Hydrogen in a spherical cavity with a harmonic potential and a Neumann wall: local-energy bounds

In atomic units, H = −½∇² − 1/r + 0.125r² acts in the 3D continuum region r < 1.5, with ∂ψ/∂r = 0 at r = 1.5. Bound E, the lowest level with ℓ = 0, from both sides. Levels are counted within that sector.

Bounds are rounded outwards (lower ones down, upper ones up). Gaps come from the printed numbers.

Put r = 1.5x and write the radial function as f(x). On 0 < x < 1,
  Hf = [−64x f″ − 128f′ − (192 − 81x³)f]/(288x).
The boundary condition is f′(1) = 0. If f > 0 inside, E lies between the extremes of the local energy e = Hf/f (Barta). For e to stay finite, f needs f′(0) = −(3/2)f(0) (the cusp).

Degree 2 allows:
  f = 4 − 6x + 3x²,
  f′ = −6 + 6x,
  f″ = 6,
  288x·Hf = −576x² + 324x³ − 486x⁴ + 243x⁵,
  e = (−64x + 36x² − 54x³ + 27x⁴)/(128 − 192x + 96x²).
Expand both polynomials in x^j(1 − x)^(4 − j):
j | numerator | denominator | ratio
0 | 0 | 128 | 0.00
1 | −64 | 320 | −0.20
2 | −156 | 288 | −0.54
3 | −174 | 128 | −1.36
4 | −55 | 32 | −1.72
The denominators are positive, so f has no other zero and e is a weighted mean of the ratios. Rows 4 and 0 prove −1.72 ≤ E ≤ 0.00.

Degree 6 does better:
  f = 50 − 75x + 72x² − 44x³ + 24x⁴ − 9x⁵ + 2x⁶,
  f′ = −75 + 144x − 132x² + 96x³ − 45x⁴ + 12x⁵,
  f″ = 144 − 264x + 288x² − 180x³ + 60x⁴,
  288x·Hf = −13248x + 19968x² − 18222x³ + 6597x⁴ + 2184x⁵ − 3948x⁶ + 1944x⁷ − 729x⁸ + 162x⁹,
  e = (−4416 + 6656x − 6074x² + 2199x³ + 728x⁴ − 1316x⁵ + 648x⁶ − 243x⁷ + 54x⁸)/(4800 − 7200x + 6912x² − 4224x³ + 2304x⁴ − 864x⁵ + 192x⁶).
Expand both polynomials in x^j(1 − x)^(8 − j):
j | numerator | denominator | ratio
0 | −4416 | 4800 | −0.9200
1 | −28672 | 31200 | −0.9190
2 | −83130 | 90912 | −0.9144
3 | −141765 | 154848 | −0.9155
4 | −155547 | 168864 | −0.9211
5 | −112230 | 121152 | −0.9264
6 | −51924 | 56064 | −0.9262
7 | −14168 | 15360 | −0.9224
8 | −1764 | 1920 | −0.9188
Rows 5 and 2 prove −0.9264 ≤ E ≤ −0.9144. Subdivision sharpens that to −0.9237 ≤ E ≤ −0.9173, with e least near x = 0.74.

The next level in the sector is Δ ≈ 3.52 higher. Polynomials fitted to flatten e about a numerical solution's energy, checked exactly, give:
degree | lower | upper | gap/Δ | seconds
4 | −0.945 | −0.894 | 0.014 | 0.008
6 | −0.92156 | −0.92075 | 2.3e-4 | 0.01
8 | −0.9211699 | −0.9211622 | 2.2e-6 | 0.01
10 | −0.921166123 | −0.921166066 | 1.6e-8 | 0.02

At E ≈ −0.9212 the eigenfunction's series begins 1 − 1.5x + 1.44x² − 0.878x³ + 0.494x⁴ − 0.234x⁵, and f/50 begins 1 − 1.5x + 1.44x² − 0.88x³ + 0.48x⁴ − 0.18x⁵. The printed f of degree 6 has ⟨r⟩ ≈ 1.028, against 1.028 for the eigenfunction (both uncertified). Its bounds are 0.0018 Δ apart, while its mean energy is only 1.6e-7 Δ above E (from unrounded values).

The sector's lowest level of H + g/r is concave in g, with slope ⟨1/r⟩. Local-energy bounds put it above −0.8033 at g = 0.1, above −1.0420 at g = −0.1 and below −0.9211 at g = 0. The two chords give 1.178 ≤ ⟨1/r⟩ ≤ 1.209.